Bounds on the magnetization curve of the spin-1 Heisenberg antiferromagnet on a modulated triangular lattice, J = (1, 1/4, 1/2)

Spins 1 sit on an infinite triangular lattice with a periodic pattern of couplings. Its 2D cell has four sites (A1 to A3, B), and A2(1,−1) is A2 shifted by (1,−1) cells. Each cell's twelve bonds form three symmetry classes:
class 1, J₁ = 1: A1–A2, A1–A3, A2–A3 (making triangles)
class 2, J₂ = 1/4: A1–A2(1,−1), A1–A3(1,0), A2–A3(0,1) (making triangles)
class 3, J₃ = 1/2: A1–B, A1–B(0,−1), A2–B, A2–B(−1,0), A3–B(−1,0), A3–B(0,−1) (making a connected net)
H = Σ J Sᵢ·Sⱼ − h Σ Sᶻᵢ counts each bond once, with ħ = 1. Bound the ground-state energy per site e at every h ≥ 0, and the field h* at which all spins become polarized.

Decimal bounds and ranges are rounded outwards (lower ends down, upper ends up). Gaps and the trial energy's size come from the rounded bounds.

Let c₁, c₂, c₃ be the mean of ⟨S·S⟩ over each class, and m that of ⟨Sᶻ⟩, which by site letter is m = (3/4)m(A) + (1/4)m(B). Then e = (3/4)c₁ + (3/16)c₂ + (3/4)c₃ − hm. A piece with total spin T has Tᶻ ≤ T, so any rising line under its levels, plotted against T, is an operator inequality in Tᶻ. Averaged over the piece's symmetry copies, it holds for these means in any state. S₁, S₂, … are a piece's spins as listed, and a sum of spins shares its letter with its quantum number.

The bond A1–A2 has levels −2, −1, 1 at T = 0, 1, 2, so c₁ ≥ max[−2, 2m(A) − 2, 4m(A) − 3].
The bond A1–A2(1,−1) likewise gives c₂ ≥ max[−2, 2m(A) − 2, 4m(A) − 3].
The bond A1–B likewise gives c₃ ≥ max[−2, m(A) + m(B) − 2, 2m(A) + 2m(B) − 3].
(a) On the triangle {A1, A2, B}, T = S₁+S₂+S₃ gives S₁·S₂ + S₁·S₃ + S₂·S₃ = (1/2)T(T+1) − 3. Its lowest level for each T is −3, −2, 0, 3 at T = 0, 1, 2, 3, and Tᶻ averages to 2m(A) + m(B). So
  c₁ + 2c₃ ≥ max[−3, 2m(A) + m(B) − 3, 4m(A) + 2m(B) − 4, 6m(A) + 3m(B) − 6].
(b) The triangle {A1, A2, A3} has the levels of (a), and Tᶻ averages to 3m(A). So
  3c₁ ≥ max[−3, 3m(A) − 3, 6m(A) − 4, 9m(A) − 6].
(c) The triangle {A1, B, A3(1,0)} has the levels of (a), and Tᶻ averages to 2m(A) + m(B). So
  c₂ + 2c₃ ≥ max[−3, 2m(A) + m(B) − 3, 4m(A) + 2m(B) − 4, 6m(A) + 3m(B) − 6].

Minimizing e under these, with c₁ ≤ 1, c₂ ≤ 1, c₃ ≤ 1, |m(A)| ≤ 1 and |m(B)| ≤ 1, gives a broken line:
h | optimal c₁, c₂, c₃ | optimal m(A), m(B) | e ≥
0 to 3/2 | −1, −1, −1 | 0, 0 | −27/16
3/2 to 9/4 | −1, −1, −1/2 | 0, 1 | −21/16 − (1/4)h
9/4 to 3 | −2/3, −2/3, −2/3 | 1/3, 1/3 | −9/8 − (1/3)h
3 to 7/2 | −2/3, −2/3, 0 | 1/3, 1 | −5/8 − (1/2)h
7/2 to 9/2 | −1/3, −1/3, 1/6 | 1/2, 1 | −3/16 − (5/8)h
9/2 to 21/4 | 0, 0, 1/2 | 2/3, 1 | 3/8 − (3/4)h
above 21/4 | 1, 1, 1 | 1, 1 | 27/16 − h
As e is concave in h, and its slope is at least −1, only the corners need proof, each by a positive combination of the inequalities. For example:
  h = 0: e = (3/16)(c₁ + 2c₃) + (9/16)c₁ + (3/16)(c₂ + 2c₃) ≥ −9/16 − 9/16 − 9/16 = −27/16
  h = 3: e = (3/16)(c₁ + 2c₃ − 4m(A) − 2m(B)) + (3/8)(c₁ − m(A)) + (3/16)(c₁ − 2m(A)) + (3/16)(c₂ + 2c₃ − 4m(A) − 2m(B)) ≥ −3/4 − 3/8 − 1/4 − 3/4 = −17/8
  h = 21/4: e = (3/16)(−m(B)) + (3/16)(c₁ + 2c₃ − 6m(A) − 3m(B)) + (9/16)(c₁ − 3m(A)) + (3/16)(c₂ + 2c₃ − 6m(A) − 3m(B)) ≥ −3/16 − 9/8 − 9/8 − 9/8 = −57/16

Trial states give upper bounds. In the cone state the spins have azimuth 0° at A1, 120° at A2, 240° at A3, 240° at B, advancing by 240° and 120° per cell along the axes, and one polar angle θ. So e ≤ −(27/32) sin²θ + (27/16) cos²θ − h cos θ, which is least at cos θ = (16/81)h, up to 1.
State 1 has each class-1 triangle at its lowest level with T = Tᶻ = 0, and the other spins up: c₁ = −1, c₂ = 0, c₃ = 0 and m = 1/4, so e ≤ −3/4 − (1/4)h.
State 2 has each class-1 triangle at its lowest level with T = Tᶻ = 1, shared equally by its sites, and the other spins up: c₁ = −2/3, c₂ = 1/9, c₃ = 1/3 and m = 1/2, so e ≤ −11/48 − (1/2)h.
State 3 has all spins up: c₁ = 1, c₂ = 1, c₃ = 1 and m = 1, so e ≤ 27/16 − h.

The pieces are added one at a time below. Gaps are relative to 0.843, the size of the trial energy at h = 0. The last column is what the inequalities allow once e is at most the trial energy, before that is rounded.
h | e ≥ from bonds | with (a) | with (b) | with (c) | e ≤ | gap | m over its saturated value
0 | −3.375 | −2.250 | −1.875 | −1.688 | −0.843 (cone) | 100% | ≤ 0.43
1 | −3.375 | −2.250 | −1.875 | −1.688 | −1.000 (state 1) | 82% | ≤ 0.55
2 | −3.375 | −2.375 | −2.000 | −1.813 | −1.250 (state 1) | 67% | ≤ 0.70
3 | −3.375 | −2.625 | −2.250 | −2.125 | −1.732 (cone) | 47% | 0.03 to 0.82
4 | −3.688 | −3.063 | −2.813 | −2.688 | −2.423 (cone) | 31% | 0.31 to 0.92
5 | −4.188 | −3.688 | −3.438 | −3.375 | −3.312 (cone) | 7.5% | 0.62 to 1.00

Above h = 21/4 the lower bound equals the polarized state's energy, so h* ≤ 21/4. The cone is lower than that state up to h = 81/16. So 5.062 ≤ h* ≤ 5.250.